One electron on the bare nuclei of C₄H₅F₃O (SMILES CC(C=O)C(F)(F)F)

The 13 nuclei of C₄H₅F₃O are fixed by this idealized Z-matrix, in bohr and degrees:
C1
C2 C1 2.9
C3 C2 2.85 C1 112
O4 C3 2.3 C2 124 C1 −15
C5 C2 2.85 C1 112 C3 120
F6 C5 2.55 C2 112 C1 −60
F7 C5 2.55 C2 111 C1 180
F8 C5 2.55 C2 111 C1 60
H9 C1 2.05 C2 111 C3 60
H10 C1 2.05 C2 111 C3 180
H11 C1 2.05 C2 111 C3 −60
H12 C2 2.05 C1 110 H9 −60
H13 C3 2.1 C2 116 C1 170
One nonrelativistic electron in ℝ³ has H = −½Δ − Σ Zᵢ/rᵢ in atomic units. We enclose the deepest levels of this ion, C₄H₅F₃O⁶³⁺.

Bounds are rounded outwards (lower ones down, upper ones up). Percentages come from the printed numbers.

Near a nucleus Z, the other 12 attract by Φ + U₁ + U₂ + …, where the multipole Uₗ has the angular mean square (Mₗrˡ)²/(2l+1), so M₁ is the field. Its 1s level should be near e = −Z²/2 − Φ. Distances are shown rounded, but all sums use them unrounded.
F6: Φ = 6/5.51 + 6/4.48 + 6/5.35 + 8/6.87 + 6/2.55 + 2×9/4.11 + 1/7.38 + 1/6.21 + 1/4.995 + 1/6.19 + 1/5.83 ≈ 12.276, so e ≈ −52.776. The fields, 0.92 from C5, 0.53 from F7, 0.53 from F8, 0.30 from C2 and 8 more, combine to M₁ = 2.38; M₂ = 0.499 and M₃ = 0.143.
F7: Φ = 6/7.02 + 6/4.45 + 6/5.21 + 8/7.46 + 6/2.55 + 9/4.11 + 9/4.12 + 1/8.54 + 2×1/7.62 + 1/4.90 + 1/4.55 ≈ 11.956, so e ≈ −52.456. The fields, 0.92 from C5, 0.53 from F6, 0.53 from F8, 0.30 from C2 and 8 more, combine to M₁ = 2.40; M₂ = 0.523 and M₃ = 0.147.
F8: Φ = 6/5.48 + 6/4.45 + 6/6.87 + 8/8.77 + 6/2.55 + 9/4.11 + 9/4.12 + 1/7.35 + 1/4.96 + 1/6.18 + 1/4.93 + 1/7.43 ≈ 11.791, so e ≈ −52.291. The fields, 0.92 from C5, 0.53 from F6, 0.53 from F7, 0.30 from C2 and 8 more, combine to M₁ = 2.41; M₂ = 0.534 and M₃ = 0.149.

Cutting space into disjoint balls and their exterior, with Neumann conditions, lowers every level. For a nucleus alone in a ball of radius d, the slopes of hydrogen's regular s and p solutions at Zd give floors, in units of Z²: F (d = 1) has its first two levels above −0.501×81 and −0.149×81; O (d = 0.6) has no level under −0.509×64; C (d = 0.7) has no level under −0.522×36; H (d = 0.5) has no level under −3.056. In O4's ball the others attract by at most Σ Z/(distance − 0.6) ≈ 6/4.71 + 6/3.95 + 6/1.7 + 6/5.99 + 9/6.27 + 9/6.86 + 9/8.17 + 1/4.52 + 1/6.73 + 1/4.83 + 1/5.08 + 1/3.21, which rounds up to 12.3. The exterior's potential is harmonic, so it is lowest on some ball's surface. For each ball, here are that attraction, the floors under its first two levels, and the floor under the potential on its surface.
ball | others | first | second | surface
C1 | 15.3 | −34.1 | – | −23.9
C2 | 19.5 | −38.3 | – | −28.1
C3 | 17.9 | −36.7 | – | −26.5
O4 | 12.3 | −44.9 | – | −25.7
C5 | 23.0 | −41.8 | – | −31.6
F6 | 16.5 | −57.1 | −28.6 | −25.5
F7 | 16.1 | −56.7 | −28.2 | −25.1
F8 | 15.8 | −56.4 | −27.9 | −24.8
H12 (the worst H) | 17.1 | −20.2 | – | −19.1
So at most 3 levels lie under ρ = −44.9, set by O4's first level, and the ground energy is at least −57.1, against −2048 for the united atom. The balls tried give no ρ a full hartree above the 1s levels of C and O, so those aren't enclosed.

With that count, Temple's lower bound lies about σ²/(−44.9 − e) under the energy of a trial function with variance σ². A plain 1s has σ² ≈ M₁²/Z² + 9M₂²/2Z⁴ + 45M₃²/Z⁶. The factor 1 + Σ Uₗ(1/(lZ²) + r/((l+1)Z)), over l ≤ L, cancels those multipoles and gains about 9M₁²/4Z⁴ + 15M₂²/2Z⁶ + 525M₃²/8Z⁸.
F6: σ² ≈ 2.38²/81 + 0.499²/1458 + 0.143²/11810 ≈ 0.070, and with every remainder bounded it is at most 0.071, costing 0.071/7.88 = 0.0090. Polarizing gains 0.0019 + 3.5×10⁻⁶ + 3.1×10⁻⁸, and leaves σ² ≤ 0.00029, 3.1×10⁻⁵, 2.8×10⁻⁵ for L = 1, 2, 3.
F7: σ² ≈ 2.40²/81 + 0.523²/1458 + 0.147²/11810 ≈ 0.071, and with every remainder bounded it is at most 0.072, costing 0.072/7.56 = 0.0095. Polarizing gains 0.0020 + 3.9×10⁻⁶ + 3.3×10⁻⁸, and leaves σ² ≤ 0.00032, 3.3×10⁻⁵, 3.0×10⁻⁵ for L = 1, 2, 3.
F8: σ² ≈ 2.41²/81 + 0.534²/1458 + 0.149²/11810 ≈ 0.072, and with every remainder bounded it is at most 0.073, costing 0.073/7.39 = 0.0099. Polarizing gains 0.0020 + 4.0×10⁻⁶ + 3.4×10⁻⁸, and leaves σ² ≤ 0.00033, 3.3×10⁻⁵, 3.0×10⁻⁵ for L = 1, 2, 3.

Lehmann's method treats the 3 functions together: if (H−λ)(H−ρ) is negative on the span of m of them, m levels lie between λ and ρ. Terms between sites are bounded by Cauchy–Schwarz. This and Ritz's upper bounds take 0.4 s of interval arithmetic. The table has each level's enclosure without polarization, its widths before rounding as L grows, and the best enclosure.
level | near | L=0 | widths at L=1, 2, 3 | best | width/Φ
1 | F6 | [−52.7851, −52.7760] | 4×10⁻⁵, 3×10⁻⁶, 3×10⁻⁶ | [−52.778051, −52.778047] | 3×10⁻⁵%
2 | F7 | [−52.4658, −52.4562] | 4×10⁻⁵, 4×10⁻⁶, 3×10⁻⁶ | [−52.458214, −52.458210] | 3×10⁻⁵%
3 | F8 | [−52.3005, −52.2907] | 4×10⁻⁵, 4×10⁻⁶, 3×10⁻⁶ | [−52.292710, −52.292706] | 3×10⁻⁵%

The F levels spread over at least 0.485, from F6 up to F8. To more digits F8's e is in [−52.2907007, −52.2907006], so level 3 lies between 0.00200 and 0.00201 below it. The balls' −57.1 was 8.2% too low.